Ground state of a quantum tree with four Dirichlet ends

The wires are AB, AC, AD, CE, CF, EG, GH, DO, DO, EO, GO of length 1. On each, the Hamiltonian is −d²/dx². At an end marked O, ψ = 0. At the vertices A to H, ψ is continuous and its outgoing slopes add up to zero. Bound the lowest level λ₁.

Bounds are rounded outwards (lower ones down, upper ones up), and the tabulated energies are rounded up. Gaps come from the printed bounds.

The total length is 11, and cutting AB, CF or GH would isolate a part from O, so rearrangement onto an interval with one free end gives λ₁ ≥ π²/484 ≥ 0.0203.

The torsion function w solves −w″ = 1. Its vertex values, named after the vertices, obey Σ(own − neighbour's)/ℓ = Σℓ/2, summed over a vertex's wires, of lengths ℓ:

6A − 2B − 2C − 2D = 3
−2A + 2B = 1
−2A + 6C − 2E − 2F = 3
−2A + 6D = 3
−2C + 6E − 2G = 3
−2C + 2F = 1
−2E + 6G − 2H = 3
−2G + 2H = 1

So (A, B, C, D, E, F, G, H) = (42, 47, 45, 19, 28, 50, 24, 29)/10.

wire | ℓ | w, with x from the first end | maximum | ∫w | ∫w²
AB | 1 | 21/5 + x − x²/2 | 47/10 at B | 68/15 | 20.57
AC | 1 | 21/5 + 4x/5 − x²/2 | 113/25 at x = 4/5 | 133/30 | 19.66
AD | 1 | 21/5 − 9x/5 − x²/2 | 21/5 at A | 47/15 | 10.26
CE | 1 | 9/2 − 6x/5 − x²/2 | 9/2 at C | 56/15 | 14.18
CF | 1 | 9/2 + x − x²/2 | 5 at F | 29/6 | 23.38
EG | 1 | 14/5 + x/10 − x²/2 | 2.805 at x = 1/10 | 2.683 | 7.22
GH | 1 | 12/5 + x − x²/2 | 29/10 at H | 41/15 | 7.49
DO | 1 | 19/10 − 7x/5 − x²/2 | 19/10 at D | 31/30 | 1.37
DO | 1 | 19/10 − 7x/5 − x²/2 | 19/10 at D | 31/30 | 1.37
EO | 1 | 14/5 − 23x/10 − x²/2 | 14/5 at E | 1.483 | 2.86
GO | 1 | 12/5 − 19x/10 − x²/2 | 12/5 at G | 1.283 | 2.13

For a positive function, the least value of −w″/w is a lower bound (Barta), so λ₁ ≥ 1/max w ≥ 0.2000. As a trial state, w gives λ₁ ≤ ∫w/∫w² ≈ 30.92/110.5, at most 0.2799.

Grounding one more vertex (ψ = 0 there) gives a lowest level of at most λ₂. The new torsion function peaks at 19/8 for A, 3.561 for B, 2 for C, 91/22 for D, 7/2 for E, 16/5 for F, 17/4 for G and 4.646 for H. With C grounded it has A = 3/2, B = 2, D = 1, E = 1, F = 1/2, G = 3/2, H = 2 and peaks at B and at H, so Barta gives λ₂ ≥ 0.500.

The energy of w is 30.92/110.5 ≈ 0.2798, and its variance is 11/110.5 − 0.2798² ≈ 0.02126. Temple's bound is 0.2798 − 0.02126/(0.5 − 0.2798), so λ₁ ≥ 0.1832, no better than Barta's 0.2000. Each further step solves −v″ = w and replaces w by v. The table gives its energy and variance, and Temple's bound both with λ₂ ≥ 0.5 and with λ₂ ≥ 0.707, which an exact count of levels proves.

step | upper | variance | lower, with 0.5 | with 0.707 | smaller gap/upper | time so far
1 | 0.27981 | 0.02126 | 0.1832 | 0.2300 | 18% | <1 ms
2 | 0.2696 | 0.00053 | 0.2672 | 0.2683 | 0.48% | 2 ms
3 | 0.268741 | 5.6×10⁻⁵ | 0.26849 | 0.26861 | 0.049% | 3 ms
4 | 0.2686363 | 7.5×10⁻⁶ | 0.268603 | 0.268619 | 0.0064% | 6 ms